Nine quantum particles joined as a tree with four leaves: bounds from springs

Nine distinguishable particles of mass 1 move in the three-dimensional continuum at zero total momentum. They are bonded along 12, 13, 26, 34, 35, 67, 78, 79, and H = Σpᵢ²/2mᵢ + Σ_bonds v(r), with ħ = 1. Bound the ground-state energy E for v = −1/√r and v = r.

Bounds are rounded outwards (lower ones down, upper ones up), and the constants in their formulas in the safe direction. Percentages come from the printed numbers.

If the kinetic energy is at least Σap², with each p conjugate to its bond, then E is at least the sum of the lowest levels e(a) of ap² + v. The naive split divides each particle's 1/2m equally among its bonds. Any springs kr²/2 on the bonds give a split that wastes nothing: if their ground state has ⟨r²⟩ = (3/2)D on a bond, then a = kD²/2 and p = Σₗ⟨rₗ·r⟩pₗ/⟨r²⟩ (optimized Hall–Post). In the tables D, a and e are rounded down in turn, and sums count each bond of a row. For k = 1 the normal modes' z = ω² solve (z − 1)²(z − 3)(z² − 5z + 3)(z³ − 6z² + 8z − 1) = 0, and are 0.139, 0.697, 1, 1, 1.75, 3, 4.11, 4.30, so Σω = ΣD ≈ 10.36.
bonds | naive a | D | a
12, 26 | 1/4 + 1/4 = 1/2 | 1.275864 | 0.813914
13, 67 | 1/4 + 1/6 = 5/12 | 1.249659 | 0.780823
34, 35, 78, 79 | 1/6 + 1/2 = 2/3 | 1.328312 | 0.882206

For v = −1/√r, scaling gives e(a) ≥ −0.438042/a^(1/3). The best springs obey k ∝ 1/D^(5/4), solved by iteration (0.08 s) and rounded.
bond | naive e | e at k = 1 | tuned k | D | a | e
12 (×2) | −0.5519 | −0.46917 | 0.96 | 1.30096 | 0.81239 | −0.46946
13 (×2) | −0.5865 | −0.47570 | 1 | 1.25892 | 0.79243 | −0.47337
34 (×4) | −0.5015 | −0.45673 | 0.84 | 1.44469 | 0.87659 | −0.45771
Summing over bonds gives E ≥ −4.2828 (naive), −3.71666 (k = 1) and −3.71650 (tuned k). Parabolas α + 0.019 kr²/2 that touch v lie above it, so envelope theory gives Σα + (3/2)Σω ≤ −5.0997 + 14.8049 × √0.019, and E ≤ −3.0589. A Gaussian with variances sD has ⟨H⟩ ≤ 3.7013/s − 6.3723/s^(1/4), so E ≤ −3.6084 at s = 3.08. Write it as exp(−ρ²/4s). Any function of this hyperradius ρ sees at most −0.61689∇² − 13.917/√ρ in 24 dimensions, the operator that reproduces those terms, so E ≤ −3.6229. On a tree, a product of two-body ground states has no cross terms, so E ≤ 8 e(1) ≤ −3.5043, as e(1) ≤ −0.438041.
Thus −3.71650 ≤ E ≤ −3.6229. Relative to the best upper bound, the three splits fall short by 18%, 2.6% and 2.6%, and the envelope misses by 16%. Tuning the springs closes under 1% of the gap left at k = 1.

For v = r, scaling gives e(a) ≥ 2.3381 a^(1/3). The best springs obey k ∝ 1/√D, solved by iteration (0.09 s) and rounded.
bond | naive e | e at k = 1 | tuned k | D | a | e
12 (×2) | 1.855 | 2.18301 | 0.99 | 1.281983 | 0.813522 | 2.18266
13 (×2) | 1.746 | 2.15301 | 1 | 1.251869 | 0.783587 | 2.15555
34 (×4) | 2.042 | 2.24243 | 0.96 | 1.354722 | 0.880930 | 2.24135
Summing over bonds gives E ≥ 15.370 (naive), 17.64176 (k = 1) and 17.64182 (tuned k). Parabolas α + 0.657 kr²/2 that touch v lie above it, so envelope theory gives Σα + (3/2)Σω ≤ 6.231 + 15.367 × √0.657, and E ≤ 18.687. A Gaussian with variances sD has ⟨H⟩ ≤ 3.8416/s + 14.614 √s, so E ≤ 17.693 at s = 0.651. Functions of its hyperradius see at most −0.64027∇² + 3.0143 ρ in 24 dimensions, so E ≤ 17.684. On a tree, a product of two-body ground states has no cross terms, so E ≤ 8 e(1) ≤ 18.705, as e(1) ≤ 2.33811.
Thus 17.64182 ≤ E ≤ 17.684. Relative to the best upper bound, the three splits fall short by 13%, 0.24% and 0.24%, and the envelope misses by 5.7%. Tuning the springs closes under 1% of the gap left at k = 1.